Spectral gap of a quantum graph with 14 vertices and 18 wires

The wires are AD, BE, CE, GH, KN of length 1; AB, BD, CL, DF, FI, JK of length 2; AE, DG, GJ, JM of length 3; BC, FH, HK of length 4. The Hamiltonian is −d²/dx², with ψ continuous and outgoing slopes that add up to zero at each vertex, so λ₁ = 0. Bound the gap λ₂. How far does it rise when two vertices are merged?

Bounds are rounded outwards (lower ones down, upper ones up). Percentages and ratios come from the printed bounds.

Cutting CL, FI, JM or KN disconnects the graph, so rearrangement compares it only with an interval of the same length 41 (Nicaise): λ₂ ≥ π²/1681 ≥ 0.00587.

From above, take ψ linear on each wire, with A = −5, B = −6, C = −8, D = −3, E = −7, F = −1, G = 4, H = 4, I = −1, J = 9, K = 9, L = −8, M = 10, N = 9.

wire | ℓ | ∫ψ′² | ∫ψ | ∫ψ²
AB | 2 | 1/2 | −11 | 182/3
AD | 1 | 4 | −4 | 49/3
AE | 3 | 4/3 | −18 | 109
BC | 4 | 1 | −28 | 592/3
BD | 2 | 9/2 | −9 | 42
BE | 1 | 1 | −13/2 | 127/3
CE | 1 | 1 | −15/2 | 169/3
CL | 2 | 0 | −16 | 128
DF | 2 | 2 | −4 | 26/3
DG | 3 | 49/3 | 3/2 | 13
FH | 4 | 25/4 | 6 | 52/3
FI | 2 | 0 | −2 | 2
GH | 1 | 0 | 4 | 16
GJ | 3 | 25/3 | 39/2 | 133
HK | 4 | 25/4 | 26 | 532/3
JK | 2 | 0 | 18 | 162
JM | 3 | 1/3 | 57/2 | 271
KN | 1 | 0 | 9 | 81
all | 41 | 317/6 | 13/2 | 4600/3

With its mean removed, λ₂ ≤ (317/6)/(4600/3 − (13/2)²/41) = 25994/753893 ≤ 0.03448.

On all such functions, ∫ψ′² − 0.033∫ψ² has the diagonal (1.767, 2.151, 1.673, 2.245, 2.278, 1.162, 1.590, 1.401, 0.478, 1.079, 1.673, 0.478, 0.3003, 0.989) and the off-diagonals −1.0055 for ℓ = 1, −0.511 for ℓ = 2, −0.3498 for ℓ = 3 and −0.272 for ℓ = 4. Of its pivots 1.77, 2.00, 1.64, 1.35, 0.397, 0.780, 1.32, 0.397, −0.137, 1.34, 1.79, 0.625, 0.144, 0.018, one is negative, so these functions' gap exceeds 0.033. The rest of a general ψ vanishes at the vertices, adds its energy without a cross term, and costs at least π²/16. By Cauchy–Schwarz, 1/λ₂ ≤ 1/0.033 + 16/π², so λ₂ ≥ 0.03132. Dividing the wires into equal elements, the same two arguments give:

length | nodes | lower | upper | width/upper | time
1 | 37 | 0.03312 | 0.03324 | 0.36% | 2 ms
1/2 | 78 | 0.033137 | 0.033166 | 0.087% | 4 ms
1/4 | 160 | 0.0331414 | 0.0331485 | 0.021% | 20 ms
1/8 | 324 | 0.0331423 | 0.0331442 | 0.0057% | 90 ms

On a wire of length ℓ, a solution of energy k² is fixed by its end values, which allows an exact count. The number of levels below k² is Σ⌊kℓ/π⌋ plus the number of negative Gaussian pivots of the vertex matrix with diagonal Σ cot kℓ and off-diagonals −1/sin kℓ.

Here every kℓ is below π, so only the pivots count.

k | pivots, A to N | count
0.18205 | 9.70, 11.0, 8.97, 7.37, 2.13, 4.23, 7.21, 2.08, −0.950, 7.07, 9.50, 3.23, 0.772, 5.9×10⁻⁵ | 1
0.18206 | 9.70, 11.0, 8.97, 7.37, 2.13, 4.23, 7.21, 2.08, −0.951, 7.07, 9.50, 3.23, 0.772, −0.00036 | 2

The count alone gives 0.0331422 ≤ λ₂ ≤ 0.0331459, and its lower bound is 5.6 times the first one. The elements' best lower and upper bounds are sharper, so in all 0.0331423 ≤ λ₂ ≤ 0.0331442.

Merging is one constraint, so the new gap lies between λ₂ and λ₃. The same count gives λ₃ ≤ 0.1059, and is repeated for seven of the 91 pairs, starting where the trial ψ differs most.

merged | trial ψ at its vertices | new λ₂ ≥ | new λ₂ ≤ | change of midpoint
C with M | −8, 10 | 0.078904 | 0.078905 | +138%
A with M | −5, 10 | 0.062401 | 0.062402 | +88%
G with L | 4, −8 | 0.054588 | 0.054589 | +65%
I with N | −1, 9 | 0.041096 | 0.041097 | +24%
B with F | −6, −1 | 0.039509 | 0.039510 | +19%
H with N | 4, 9 | 0.036727 | 0.036729 | +11%
A with B | −5, −6 | 0.034087 | 0.034088 | +2.8%

Among these, the largest rise is 138%, for C with M.